Sharing the kinetic energy among the terms of the potential 4 ln r + r³ in two dimensions

In the continuum in two dimensions, H = −∇² + V(r) (ħ = 1, mass ½), with V(r) = 4 ln r + r³. Bound the lowest level E for |m| = 1, |m| = 2 and |m| = 4 by splitting H into two one-term problems. Errors, in brackets, are relative to the kinetic energy.

Bounds are rounded outwards (lower ones down, upper ones up), and the scaled levels ε are rounded down. Errors come from the printed numbers.

Give each term a share x of T = −∇². The lowest level of a sum is at least the sum of the lowest levels, which by scaling are 4[ε − ½ ln(4/x)] for 4 ln r and x^(3/5) ε for r³. Each ε is the level for coefficients of unit size. It depends on λ, where the centrifugal term is (λ² − ¼)/r². Validated node counts bound ε from below. The best shares make ⟨T⟩ equal in the pieces' own ground states. Next, λ²/r² can have its own shares y, so that a piece's kinetic part is proportional to x(−d²/dr² − 1/(4r²)) + yλ²/r², and its own λ is λ√(y/x). The best y make the pieces agree on ⟨1/r²⟩ too. Moments are uncertified, as is a piece's slack, which is its energy in the true state minus its lowest level. Errors are measured from the middle of the true level's interval.

For |m| = 1, λ = 1, and the true level has 4.61643 < E < 4.61644, ⟨T⟩ ≈ 3.88 and ⟨1/r²⟩ ≈ 2.04. With ε = 1.38618 and 4.78991, equal shares give 1.385837 + 3.160162, or E ≥ 4.545 (1.8%), and ⟨T⟩ ≈ 4.00 and 3.79. Shares 0.519 and 0.481 give 1.46043 + 3.08755, or E ≥ 4.547 (1.8%), with ⟨T⟩ ≈ 3.85 and 3.85, and ⟨1/r²⟩ ≈ 2.24 and 1.84. With both kinds of share:
term | x | y | own λ | ε | level | ⟨1/r²⟩ | share of slack
4 ln r | 0.41 | 0.612 | 1.2218 | 1.50727 | 1.4733 | 2.05 | 62%
r³ | 0.59 | 0.388 | 0.81094 | 4.27551 | 3.1153 | 2.05 | 38%
This sums to E ≥ 4.588 (0.73%), so y removes 59% of the error. The radial function r exp(−½(r/b)²) has ⟨H⟩ ≈ 2/b² + 0.8455687 + 4 ln b + 3.32335b³. At b = 0.72 that is 3.858025 − 0.468448 + 1.240434, so E ≤ 4.631 (0.38%). The radial function r exp(−½(r/b)^1.8) has ⟨H⟩ ≈ 1.613132/b² + 1.23766 + 4 ln b + 4.68693b³. At b = 0.645 that is 3.87749 − 0.51636 + 1.25767, so E ≤ 4.6188 (0.061%).

For |m| = 2, λ = 2, and the true level has 8.47390 < E < 8.47391, ⟨T⟩ ≈ 5.51 and ⟨1/r²⟩ ≈ 0.930. With ε = 1.84437 and 7.64711, equal shares give 3.219 + 5.045, or E ≥ 8.26 (3.9%), and ⟨T⟩ ≈ 4.00 and 6.05. Shares 0.364 and 0.636 give 2.5837 + 5.8287, or E ≥ 8.412 (1.1%), with ⟨T⟩ ≈ 5.49 and 5.50, and ⟨1/r²⟩ ≈ 1.01 and 0.887. With both kinds of share:
term | x | y | own λ | ε | level | ⟨1/r²⟩
4 ln r | 0.24 | 0.423 | 2.6552 | 2.06043 | 2.6149 | 0.931
r³ | 0.76 | 0.577 | 1.7427 | 6.8919 | 5.8456 | 0.932
This sums to E ≥ 8.460 (0.25%), so y removes 78% of the error. The radial function r² exp(−½(r/b)²) has ⟨H⟩ ≈ 3/b² + 1.84557 + 4 ln b + 5.81586b³. At b = 0.738 that is 5.50819 + 0.63032 + 2.33767, so E ≤ 8.4762 (0.042%).

For |m| = 4, λ = 4, and the true level has 15.79572 < E < 15.79573, ⟨T⟩ ≈ 9.20 and ⟨1/r²⟩ ≈ 0.457. With ε = 2.39627 and 13.8888, equal shares give 5.426 + 9.163, or E ≥ 14.58 (13%), and ⟨T⟩ ≈ 4.00 and 11.0. Shares 0.218 and 0.782 give 3.7660 + 11.9836, or E ≥ 15.749 (0.51%), with ⟨T⟩ ≈ 9.17 and 9.19, and ⟨1/r²⟩ ≈ 0.487 and 0.450. With both kinds of share:
term | x | y | own λ | ε | level | ⟨1/r²⟩
4 ln r | 0.12 | 0.243 | 5.6921 | 2.70308 | 3.79920 | 0.457
r³ | 0.88 | 0.757 | 3.7099 | 12.9477 | 11.99174 | 0.458
This sums to E ≥ 15.7909 (0.052%), so y removes 90% of the error. The radial function r⁴ exp(−½(r/b)^2.1) has ⟨H⟩ ≈ 5.6836/b² + 2.76569 + 4 ln b + 9.873736b³. At b = 0.786 that is 9.19980 + 1.80250 + 4.79456, so E ≤ 15.7969 (0.013%).